Bose–Hubbard model on the edge-centred triangular lattice at filling 1/4

Each site of the infinite edge-centred triangular lattice (a B site divides each bond of a triangular lattice of A sites) holds any number of bosons, n = b†b. An A site (1/4 of all) has 6 neighbours, and a B site has 2 neighbours.
H = −Σ_⟨ij⟩ K_ij + Σ u_i, with K_ij = b_i†b_j + h.c. and u = 8n(n − 1).
Bound e, the lowest energy per site at mean density ⟨n⟩ = 1/4.

Bounds and percentage ranges are rounded outwards (lower ends down, upper ends up). Gaps and other percentages come from the printed numbers.

Anderson's bound writes H as a sum of overlapping cluster Hamiltonians h, each at least its lowest level. A chemical potential handles the density: replacing u by v = u + 3.46n shifts e by 0.865. Each h conserves N = Σ n, so small N can be diagonalized (levels at or near the minimum are rounded down, to certified floors). For the tail of large N, h is bounded by a sum of one-site floors, since ±K_ij ≤ n_i + n_j.
A bond, from A to B, has h = −K₁₂ + (1/6)v₁ + ½v₂. On |0, 2⟩, |1, 1⟩, |2, 0⟩ it is [11.46, −√2, 0; −√2, 173/75, −√2; 0, −√2, 3.82]. For N = 0…2 the lowest levels are 0, −0.0011, 1.312. For whole n the floor is (4/3)n² − (527/300)n ≥ n − 427/300 on A and 4n² − 3.27n ≥ n − 0.27 on B, so h ≥ N − 127/75, which is at least 0.3066 from N = 2 on. So e ≥ −0.865 + 3/2 × (−0.0011) ≥ −0.867.

For the star of bonds around an A site, let h be u + 2.07n at the centre, plus the mean of 3u + 6.21n − 6K over its 6 neighbours. For N = 0…7 the lowest levels are 0, −0.951, −0.9532, −0.512, 0.291, 1.465, 3.115, 5.946. For whole n the floor is 8n² − 11.93n ≥ 8n − 11.93 on the centre and 4n² − 3.965n ≥ 8n − 7.965 on each of 6 tips, so h ≥ 8N − 59.72, which is at least 4.28 from N = 8 on. The stars add up to H with u replaced by u + 2.07n, so e ≥ −0.5175 + 1/4 × (−0.9532) ≥ −0.756.

Trial states bound e from above. The best Gutzwiller product of one-site states that was found has probabilities P(0), P(1), … ≈ 0.614, 0.376, 0.010, <0.001, … with |⟨b⟩| = 0.57 on A, and 0.800, 0.199, 0.001, <0.001, … with |⟨b⟩| = 0.42 on B. From its unrounded amplitudes, on-site energy 0.0582 and hopping −0.7207 give e ≤ −0.662. Products of clusters of 2 and 1 sites, holding 1/6 of the bonds, give −0.667. Those of 4 sites, holding 1/2 of the bonds, give −0.677.

In the table, a cluster's bonds first have equal weights within a class, each with its share of its ends. Then each u, n and bond gets its own weight. The chemical potential is optimized for every entry. Sectors up to the listed N (lower for a row's smaller clusters) are certified one by one, on symmetric states, which hold the lowest level by Perron–Frobenius. A double star is a bond and every bond that touches it. An asterisk means that the tail's floor is reached, so a higher N could do better. Gaps from the reweighted bounds to −0.677 are relative to T = 0.729, the size of the hopping energy in the cluster product.
clusters | sites | N ≤ | states in the largest sector | e ≥ (equal) | e ≥ (reweighted) | gap | seconds
bonds | 2 | 24 | 25 | −0.867 | −0.867 | 26% | 0.1
hexagons | 6 | 7 | 152 | −0.778 | −0.778 | 14% | 0.1
stars | 7, 3 | 7 | 44 | −0.781 | −0.756 | 11% | 0.2
double stars | 8 | 12 | 2334 | −0.764 | −0.755* | 11% | 2

For the double stars, leaving the weights of n, of u or of the bonds unoptimized gives −0.755, −0.757 or −0.759. With all weights free, also making equivalent sites agree on every P(n) up to n = 4 adds nothing visible. Thus −0.755 ≤ e ≤ −0.677, and the Gutzwiller bound is too high by 2.0% to 13% of T.

With the hopping scaled by s, using reweighted double stars:
s | e ≥ | Gutzwiller e ≤ | its largest |⟨b⟩|
1/4 | −0.181 | −0.152 | 0.51
1/2 | −0.368 | −0.314 | 0.53
3/4 | −0.559 | −0.485 | 0.55
5/4 | −0.953 (limited by the tail) | −0.845 | 0.58
3/2 | −1.155 (limited by the tail) | −1.032 | 0.60
2 | −1.563 | −1.418 | 0.61
As e is concave in s, the true hopping energy at s = 1 is at least (−1.563 + 0.677)/1 = −0.886 and at most (−0.677 + 0.181)/0.75 < −0.661.